A particle in an octomino

· · · A
B · C D
E F G ·
H · · ·

A to H are unit squares. Bound the lowest eigenvalue λ of the continuum −∇² in the lettered region, with ψ = 0 on its walls. Where is the coarse lower bound's slack?

Bounds are rounded outwards (lower ones down, upper ones up). Gaps come from the printed bounds.

Enlarging the region lowers λ, so the enclosing 4×4 box gives λ ≥ π²(1/16 + 1/16) ≥ 1.233. Rounding it into a disc of the same area 8 also lowers it (Faber–Krahn), so λ ≥ 2.4048²π/8 ≥ 2.271. Along a wall-to-wall chord of length ℓ, the kinetic energy is at least π²/ℓ² per unit probability. Summed over the axis-parallel chords through a point, 1/ℓ² is 1/9 + 1/9 = 2/9 in E; 1/9 + 1/4 = 13/36 in G; 1/4 + 1/4 = 1/2 in C and D; 1/9 + 1 = 10/9 in B, F and H; 1/4 + 1 = 5/4 in A. So λ ≥ 2π²/9 ≥ 2.193.

The inscribed 1×3 rectangle BEH gives λ ≤ 10π²/9 ≤ 10.97. A better trial state mixes the normalized ground states of four rectangles, each extended by zero: u₁ on BEH (1×3, level 10.97), u₂ on EFG (3×1, level 10.97), u₃ on CD (2×1, level 12.34) and u₄ on CG (1×2, level 12.34). Where they overlap, (∫uᵢuⱼ, ∫∇uᵢ·∇uⱼ) is (0.256, 0.563) for u₁u₂; (0.214, 0.767) for u₂u₄; (0.360, 1.78) for u₃u₄. These are rounded to the safe side, and ψ = 9u₁ + 10u₂ + 2u₃ + 4u₄ has ∫ψ² ≥ 269.96 and ∫|∇ψ|² ≤ 2423.55, so λ ≤ 8.978.

Hersch's method gives each shared edge its own number p, and adds p∫ψ² over that edge to the energy on one side and −p∫ψ² on the other, which changes nothing in total. Each square then separates into intervals with these Robin coefficients at their ends (∞ at walls), and λ is at least the lowest square's level. The table gives each interval's two coefficients and its ground state, with rounded constants and coordinates measured within the square, and adds up the exact levels, each rounded down.

square | x ends: ground state | y ends: ground state | level ≥
A | (∞, ∞): sin(πx) | (−1.9, ∞): sinh(1.80(1−y)) | 9.86 − 3.24 = 6.62
B | (∞, ∞): sin(πx) | (−1.9, ∞): sinh(1.80(1−y)) | 9.86 − 3.24 = 6.62
C | (∞, 0.5): sin(1.84x) | (0.4, ∞): sin(1.79(1−y)) | 3.37 + 3.20 = 6.57
D | (−0.5, ∞): sin(1.17(1−x)) | (∞, 1.9): sin(2.27y) | 1.35 + 5.14 = 6.49
E | (∞, 0.7): sin(1.92x) | (1.9, 1.9): cos(1.69y − 0.84) | 3.68 + 2.85 = 6.53
F | (−0.7, −1.6): cosh(1.81x − 0.41) | (∞, ∞): sin(πy) | −3.27 + 9.86 = 6.59
G | (1.6, ∞): sin(2.20(1−x)) | (∞, −0.4): sin(1.26y) | 4.83 + 1.59 = 6.42
H | (∞, ∞): sin(πx) | (∞, −1.9): sinh(1.80y) | 9.86 − 3.24 = 6.62

Hence λ ≥ 6.42, set by G. Subdividing tightens this. Each row below uses the optimal p on its grid for the lower bound, and Rayleigh–Ritz with piecewise biquadratic functions for the upper one. Graded parts grow as 1:3:5:… from both ends.

parts per side | numbers p | functions | lower | upper | gap/upper | time
1 | 7 | 15 | 6.53 | 8.17 | 20% | 8 ms
2 equal | 46 | 93 | 7.19 | 8.03 | 10% | 20 ms
4 equal | 220 | 441 | 7.57 | 7.96 | 4.9% | 40 ms
8 equal | 952 | 1905 | 7.76 | 7.93 | 2.1% | 0.1 s
8 graded | 952 | 1905 | 7.830 | 7.911 | 1.0% | 0.1 s
16 graded | 3952 | 7905 | 7.885 | 7.909 | 0.30% | 0.5 s

The certificate's 6.42 closes 74% of the gap between Faber–Krahn's 2.271 and the upper bound 7.909.

With undivided squares, the best p makes all 8 levels equal, and their Lagrange multipliers act as probabilities. On the best trial state the 8 inequalities have a total slack of 7.909 − 6.53 ≈ 1.4. The shares, uncertified, are:

square | multiplier | trial probability | slack
E | 4.0% | 40.4% | 31.0%
F | 9.7% | 18.6% | 22.0%
G | 24.6% | 12.6% | 18.2%
C | 33.4% | 11.5% | 16.4%
D | 22.3% | 5.6% | 7.0%
B, H (each) | 0.5% | 5.2% | 2.4%
A | 5.0% | 0.9% | 0.6%